Tangent bounds for a 2D quantum dot with 9 electrons (7 up, 2 down) at coupling 1

In the 2D continuum and in oscillator units, 9 electrons (7 up, 2 down) have H = Σ (pᵢ² + rᵢ²)/2 + Σ 1/rᵢⱼ, with 36 pairs. Bound the lowest energy E.

Final and intermediate bounds are rounded outwards (lower ones down, upper ones up), with their coefficients rounded in the safe direction. Gaps come from the printed bounds.

1. No repulsion. The shells hold 1, 2, 3, 1 up and 1, 1 down, with twelve quanta in all, so E ≥ 12 + 9 = 21.

2. One tangent. 1/r is convex in r², so 1/r ≥ 3/(2d) − r²/(2d³) for any d > 0, which leaves a solvable oscillator. The sum of rᵢⱼ² is the particle number times the sum of squared distances from the centre of mass, so only the relative modes soften, to a frequency Ω. Here Ω² = 1 − 9/d³ and the constant is 54/d. Filling shells, the relative modes give at least 20Ω. At and near the optimized d:
d = 2.4: Ω = √(1 − 9/2.4³) ≥ 0.5907 and E ≥ 1 + 20·0.5907 + 54/2.4 = 35.314
d = 2.64: Ω = √(1 − 9/2.64³) ≥ 0.7147 and E ≥ 1 + 20·0.7147 + 54/2.64 ≥ 35.748
d = 3.3: Ω = √(1 − 9/3.3³) ≥ 0.8657 and E ≥ 1 + 20·0.8657 + 54/3.3 ≥ 34.677

3. A tangent for each kind of pair. Take d = 2.44 for the 14 ↑↓ pairs, 2.8 for the 21 ↑↑ pairs and 2.5 for the one ↓↓ pair.
The ↑ and ↓ clouds oscillate against each other at √(1 − 9/2.44³) ≥ 0.6168.
Within ↑ there are at least 17 quanta with zero-point motion, at √(1 − 7/2.8³ − 2/2.44³) ≥ 0.7371.
Within ↓ there are at least 2 quanta with zero-point motion, at √(1 − 2/2.5³ − 7/2.44³) ≥ 0.6246.
E ≥ 1 + 0.6168 + 17·0.7371 + 2·0.6246 + 21/2.44 + 31.5/2.8 + 1.5/2.5 ≥ 35.853.

4. A determinant. Fill the unit oscillator's orbitals, labelled by right and left circular quanta: (0,0) (1,0) (0,1) (2,0) (1,1) (0,2) (3,0) for spin up; (0,0) (1,0) for spin down. The pair distribution follows from the form factors ⟨a|e^(ik·r)|b⟩, quoted without e^(−x/2), where x = k²/2. Each mode contributes the Laguerre polynomial Lₙ(y) on the diagonal, and the squared modulus (m!/n!)y^(n−m)[Lₘ^(n−m)(y)]² between m < n quanta, with y = x/2.
The diagonal form factors sum to 9 − 6x + 7x²/8 − x³/48, whose square is 81 − 108x + 207x²/4 − 87x³/8 + 65x⁴/64 − 7x⁵/192 + x⁶/2304.
Exchange removes the sum of all squared moduli, 7 + 19x²/4 − x³ + 47x⁴/192 + x⁵/192 + x⁶/2304 (spin up) and 2 + x²/4 (spin down).
Halving the rest, Σ⟨e^(ik·rᵢⱼ)⟩ = (36 − 54x + 187x²/8 − 79x³/16 + 37x⁴/96 − x⁵/48)e^(−x). By Fourier transformation, xʲe^(−x) adds to ⟨rˢ⟩ the Gaussian's value times (−s/2)(1 − s/2)…(j − 1 − s/2).
In Σ⟨1/rᵢⱼ⟩ the powers of x count as 1, 1/2, 3/4, 15/8, … times √(π/2), which gives (36 − 27 + 561/32 − 1185/128 + 1295/512 − 315/512)·√(π/2) ≤ 24.048.
No particle can lose a quantum, so the centre of mass is in its ground state, and the relative motion has the oscillator energy 12 + 8 = 20, half of it kinetic.

5. The upper bound. Stretching only the relative coordinates by t gives ⟨H⟩ ≤ 1 + 10/t² + 10t² + 24.048/t. At t = 1.26, E ≤ 42.261.

Result: 35.853 ≤ E ≤ 42.261. Relative to the trial energy's rise above step 1, 21.261, the gaps are 30.6% (one tangent) and 30.1% (tangents by spin). The trial state's pairs have an rms distance of 1.26·√(9·20/36) ≈ 2.82 and a mean 1/r of 0.530, where step 2's tangent at d = 2.64 credits them with 0.352.

The single tangent and the same determinant at other couplings, with gaps relative to the upper bound's rise above 21:
Coupling 0.2: 24.1570 ≤ 1 + 20·√(1 − 1.8/2.3³) + 10.8/2.3 ≤ E ≤ 1 + 10(1.06² + 1/1.06²) + 4.8096/1.06 ≤ 25.6734, a gap of 32.4%
Coupling 0.6: 30.138 ≤ 1 + 20·√(1 − 5.4/2.5³) + 32.4/2.5 ≤ E ≤ 1 + 10(1.16² + 1/1.16²) + 14.4288/1.16 ≤ 34.327, a gap of 31.4%
Coupling 1.5: 42.338 ≤ 1 + 20·√(1 − 13.5/2.8³) + 81/2.8 ≤ E ≤ 1 + 10(1.36² + 1/1.36²) + 36.072/1.36 ≤ 51.427, a gap of 29.9%
Coupling 2.5: 54.44 ≤ 1 + 20·√(1 − 22.5/3.1³) + 135/3.1 ≤ E ≤ 1 + 10(1.54² + 1/1.54²) + 60.12/1.54 ≤ 67.98, a gap of 28.8%
Coupling 5: 80.65 ≤ 1 + 20·√(1 − 45/3.7³) + 270/3.7 ≤ E ≤ 1 + 10(1.87² + 1/1.87²) + 120.24/1.87 ≤ 103.13, a gap of 27.4%

Second case. 9 electrons (7 up, 2 down) have H = Σ (pᵢ² + rᵢ²)/2 + Σ 8/rᵢⱼ, with 36 pairs.

1. No repulsion. As in the last case.

2. One tangent. Here Ω² = 1 − 72/d³ and the constant is 432/d. Filling shells, the relative modes give at least 20Ω. At and near the optimized d:
d = 4.27: Ω = √(1 − 72/4.27³) ≥ 0.2742 and E ≥ 1 + 20·0.2742 + 432/4.27 ≥ 107.65
d = 5.3: Ω = √(1 − 72/5.3³) ≥ 0.7185 and E ≥ 1 + 20·0.7185 + 432/5.3 ≥ 96.87

3. A tangent for each kind of pair. Take d = 4.2 for the 14 ↑↓ pairs, 4.32 for the 21 ↑↑ pairs and 4.3 for the one ↓↓ pair.
The ↑ and ↓ clouds oscillate against each other at √(1 − 72/4.2³) ≥ 0.1678.
Within ↑ there are at least 17 quanta with zero-point motion, at √(1 − 56/4.32³ − 16/4.2³) ≥ 0.2990.
Within ↓ there are at least 2 quanta with zero-point motion, at √(1 − 16/4.3³ − 56/4.2³) ≥ 0.2071.
E ≥ 1 + 0.1678 + 17·0.2990 + 2·0.2071 + 168/4.2 + 252/4.32 + 12/4.3 ≥ 107.78.

4. A determinant. As in the last case.

5. The upper bound. Stretching only the relative coordinates by t gives ⟨H⟩ ≤ 1 + 10/t² + 10t² + 192.39/t. At t = 2.16, E ≤ 138.87.

Result: 107.78 ≤ E ≤ 138.87. Relative to the trial energy's rise above step 1, 117.87, the gaps are 26.5% (one tangent) and 26.4% (tangents by spin). The trial state's pairs have an rms distance of 2.16·√(9·20/36) ≈ 4.83 and a mean 1/r of 0.309, where step 2's tangent at d = 4.27 credits them with 0.201.

The single tangent and the same determinant at other couplings, with gaps relative to the upper bound's rise above 21:
Coupling 1.6: 43.611 ≤ 1 + 20·√(1 − 14.4/2.85³) + 86.4/2.85 ≤ E ≤ 1 + 10(1.38² + 1/1.38²) + 38.4768/1.38 ≤ 53.177, a gap of 29.7%
Coupling 4.8: 78.72 ≤ 1 + 20·√(1 − 43.2/3.7³) + 259.2/3.7 ≤ E ≤ 1 + 10(1.85² + 1/1.85²) + 115.4304/1.85 ≤ 100.55, a gap of 27.4%
Coupling 12: 139.24 ≤ 1 + 20·√(1 − 108/4.84³) + 648/4.84 ≤ E ≤ 1 + 10(2.5² + 1/2.5²) + 288.576/2.5 ≤ 180.54, a gap of 25.9%
Coupling 20: 193.82 ≤ 1 + 20·√(1 − 180/5.7³) + 1080/5.7 ≤ E ≤ 1 + 10(2.9² + 1/2.9²) + 480.96/2.9 ≤ 252.14, a gap of 25.2%
Coupling 40: 305.6 ≤ 1 + 20·√(1 − 360/7.14³) + 2160/7.14 ≤ E ≤ 1 + 10(3.6² + 1/3.6²) + 961.92/3.6 ≤ 398.6, a gap of 24.6%